Laser alignment of 1,1-dichlorocyclopropane at 20 GW/cm²

Treat 1,1-dichlorocyclopropane (SMILES ClC1(Cl)CC1) as a rigid rotor with polarizabilities 10.28, 9.83 and 8.18 Å³ along its principal axes of inertia a, b and c (B3LYP/def2-SVPD), in a linearly polarized, nonresonant laser. With no angular momentum about the polarization, a state is a function of the polarization's direction n = (x, y, z) in that frame. In GHz, with L = −i n×∇ on the unit sphere, rounded rotational constants, a coupling of 0.3163 per Å³·GW/cm² and an isotropic shift dropped,

H = 3.93 L_x² + 2.85 L_y² + 1.91 L_z² − 13.3x² − 10.4y².

Ignoring nuclear spin, bound the ground level E, the distance δ to the lowest level that is odd under n → −n, and the alignment ⟨x²⟩. All claims are about this model, not about experiment.

Bounds, including derived ones, are rounded outwards (lower ones down, upper ones up). Percentages come from the printed numbers.

Write X = x², Y = y² and Z = z², so that X + Y + Z = 1. Since ‖(iL_x − w·yz)ψ‖² ≥ 0, L_x² ≥ w(Z − Y) − w²YZ for any real w, and cyclically for the other axes. The choices w = (−0.705, 1.33, −0.627) give

3.93 L_x² ≥ −2.77065(Z − Y) − 1.95330825YZ,
2.85 L_y² ≥ 3.7905(X − Z) − 5.041365ZX,
1.91 L_z² ≥ −1.19757(Y − X) − 0.75087639XY,

so H ≥ U ≈ −8.3119X − 8.8269Y − 6.5612Z − 1.9533YZ − 5.0414ZX − 0.7509XY. A quadratic on a triangle is lowest at a corner, or at a stationary point of an edge or of the inside. The corners give −8.3119, −8.8269 and −6.5612, and the stationary points −8.8489 at (0.674, 0, 0.326), −8.8454 at (0.157, 0.843, 0) and −8.8510 at (0.473, 0.324, 0.203). Hence E ≥ −8.851, where the potential alone gives −13.3.

The table shows what each square is worth, with the other w's optimized again. If the w's add to zero, U is the local energy of the exponential of a quadratic form, as in Barta's method. Slack is the distance to the best upper bound below, −8.5395455, relative to the zero-point energy 4.76.

choice | bound | slack
all three free | −8.851 | 6.5%
sum zero: (−0.704, 1.33, −0.626) | −8.852 | 6.6%
without 3.93 L_x² | −9.66 | 24%
without 2.85 L_y² | −10.22 | 35%
without 1.91 L_z² | −9.320 | 16%

Here the third free parameter gains almost nothing over Barta's form.

From above, a constant has energy −23.7/3, so E ≤ −7.900, too high by 13% of the zero-point energy. To converge, keep the spherical harmonics of one parity up to degree J (Ritz's upper bound), and among the rest replace the potential by −13.3. That lowers H and leaves only degree J + 2 coupled, while higher degrees lie above 1.91(J + 4)(J + 5) − 13.3.

J (even, odd) | E | odd level | δ | time
0, 1 | [−8.83, −7.90] | [−5.59, −5.29] | [2.3, 3.6] | 10 ms
2, 3 | [−8.5402, −8.5346] | [−5.53613, −5.53528] | [2.9984, 3.0050] | 10 ms
4, 5 | [−8.5395522, −8.5395455] | [−5.53606592, −5.53606532] | [3.00347, 3.00349] | 10 ms

This passes the three squares at J = 0. Without the laser δ would be 4.76, so it is now 0.63 of that. E is concave in the coefficient 13.3 of −x², with slope −⟨x²⟩. It is at least −8.49682 at 13.2 and −8.58246 at 13.4, and at most −8.53954 midway. So (−8.49682 + 8.53954)/0.1 ≤ ⟨x²⟩ ≤ (−8.53954 + 8.58246)/0.1, and the a axis of 1,1-dichlorocyclopropane has 0.4272 ≤ ⟨x²⟩ ≤ 0.4292. The last Ritz state has means (0.428, 0.329, 0.243) for (X, Y, Z), uncertified.

Gaps and ratios use the printed bounds unless stated. Intermediate decimals and uncertified values are each rounded from full precision.